The saturation field of the Kondo–Heisenberg model on the two-leg ladder

Spin-½ electrons move on an infinite one-dimensional lattice with sites A and B in each cell. Each site i also has a localized spin ½, labelled i′. Each cell's bonds, with the far end's cell offset in brackets, are of two types:
  α (legs): A–A(1), B–B(1)
  β (rungs): A–B
Each site has three bonds.

  H = Σ_bonds [−t T_ij + J′ S_i′·S_j′] + Σ_sites J_K S_i·S_i′,

with T_ij = Σ_σ (c†_iσ c_jσ + h.c.) and S_i the spin at i. Here t = 1, J′ = 2 and J_K = 1. There is n = 1 electron per site. A field adds −ω times the total Sᶻ. What is the least ω = ω_c at which the state with all spins up is a ground state?

Bounds are rounded outwards (lower ones down, upper ones up), and Lanczos's values of Δ up. Percentages come from the printed bounds.

A lower bound on ω_c. The polarized state cannot hop, and is an eigenstate of H with energy 1 per site. If one flipped spin changes H by Δ, a dilute gas of them wins for ω < −Δ. Apply −S⁻_A + 3 S⁻_A′ + S⁻_B − 3 S⁻_B′, summed over the cells R with phase exp(ikR) at k = π. Lanczos's recursion from this state has the diagonal elements −6.2, 989/395, ≈1.0522, ≈−1.6022, ≈−1.2667 and squared couplings 3.16, 74135/12482, ≈7.7798, ≈12.440. Numbers marked ≈ are rounded from exact fractions, which the later steps use. Two vectors give Δ = −146/79 − √(2954961/156025 + 3.16) ≤ −6.5490, and further ones −6.5804, −6.5893 and −6.6023.
A larger basis has every configuration, up to translation, that H reaches in a few steps from a flip within one site. With 98 of them, the lowest Δ is about −2.868 at k = 0, −3.547 at π/6, −4.496 at π/3, −5.320 at π/2, −5.964 at 2π/3, −6.426 at 5π/6 and −6.636 at π. At k = π the proved bounds are:
steps | configurations | ω_c is at least
1 | 10 | 6.5612
2 | 18 | 6.5836
3 | 26 | 6.6030
4 | 34 | 6.6164
6 | 50 | 6.6294
9 | 74 | 6.6349
12 | 98 | 6.6360
The flip can also fall apart. A hole at k = π changes H by at most −3.2500, and a distant down electron at k = 0 by at most −3.2500, so ω_c ≥ 6.5, which is no better.

An upper bound. Spread the terms of one cell of H − ωSᶻ over equivalent places in a cluster operator h, or in several (I, II, …). The whole is then a positive sum of symmetric copies of these, so if all spins up is lowest in each, it is an exact ground state. The table has the least ω for which this was proved, with each type of term's total shared equally and with the shares optimized. In equal sharing, each of several clusters counts once for every symmetric copy that it has per cell. All sites are equivalent. Sites are named by position, so B1 is site B of cell 1.
row | sites | bonds | equal weights | optimized | excess over 6.636 | seconds
(a) | A0 B0; A0 A1 | 1β; 1α | 6.859 | 6.859 | 3.4% | 0.1
(b) | A0 B0 A1 | 1α 1β | 7.791 | 6.798 | 2.4% | 0.2
(c) | A0 B0 A1 B1 | 2α 2β | 6.765 | 6.765 | 1.9% | 0.6
(d) | A0 A1 B1 A2 | 2α 1β | 8.588 | 6.762 | 1.9% | 0.7

Row (a), with sites numbered from 1 as listed, has bonds β 12 in I and α 12 in II. At ω = 6.86, take
  h on I = −T_12 + 0.667(S_1·S_1′ + S_2·S_2′)/2 + 2 S_1′·S_2′ − 4.573(Sᶻ_1 + Sᶻ_2)/2 − 4.573(Sᶻ_1′ + Sᶻ_2′)/2.
  h on II = −2 T_12 + 1.333(S_1·S_1′ + S_2·S_2′)/2 + 4 S_1′·S_2′ − 9.147(Sᶻ_1 + Sᶻ_2)/2 − 9.147(Sᶻ_1′ + Sᶻ_2′)/2.
All spins up has −3.90625 and −7.81375. With Sᶻ lower by ½, 1, 3/2, … the lowest levels exceed that by about 0.06, 0.0001, 0.26, 0.39, 2.54, 4.57, 6.92, 9.15 on I; 0.12, 0.001, 0.52, 0.79, 5.09, 9.15, 13.84, 18.29 on II. So ω_c ≤ 6.86. The table's 6.859 has a separate certificate, not shown, with less rounded coefficients.

Row (b) has bonds α 13, β 12. At ω = 6.8, take
  h = −2 T_13 − T_12 + 1.355 S_1·S_1′ − 0.019 S_2·S_2′ + 0.664 S_3·S_3′ + 4 S_1′·S_3′ + 2 S_1′·S_2′ − 7.275 Sᶻ_1 − 1.795 Sᶻ_2 − 4.53 Sᶻ_3 − 7.083 Sᶻ_1′ − 1.986 Sᶻ_2′ − 4.531 Sᶻ_3′.
All spins up has −11.6. The levels exceed that by about 0.09, 0.001, 0.31, 0.47, 1.74, 2.44, 3.86, 5.24, 10.36, 15.25, 21.70, 27.20. So ω_c ≤ 6.8. The table's 6.798 has a separate certificate.

Row (c) has bonds α 13 24, β 12 34. At ω = 6.77, take
  h = −2(T_13 + T_24)/2 − (T_12 + T_34)/2 + 2(S_1·S_1′ + S_2·S_2′ + S_3·S_3′ + S_4·S_4′)/4 + 4(S_1′·S_3′ + S_2′·S_4′)/2 + 2(S_1′·S_2′ + S_3′·S_4′)/2 − 13.54(Sᶻ_1 + Sᶻ_2 + Sᶻ_3 + Sᶻ_4)/4 − 13.54(Sᶻ_1′ + Sᶻ_2′ + Sᶻ_3′ + Sᶻ_4′)/4.
All spins up has −11.54. The levels exceed that by about 0.07, 0.003, 0.25, 0.35, 1.49, 1.87, 3.08, 4.25, 6.46, 8.64, 11.65, 13.89, 17.17, 20.31, 23.76, 27.08. So ω_c ≤ 6.77. The table's 6.765 has a separate certificate.

Result: 6.636 ≤ ω_c ≤ 6.762. So no larger complex can lie more than 0.126 per flip below the best of the trial states. The upper bound comes from row (d), by a separate certificate that is not shown.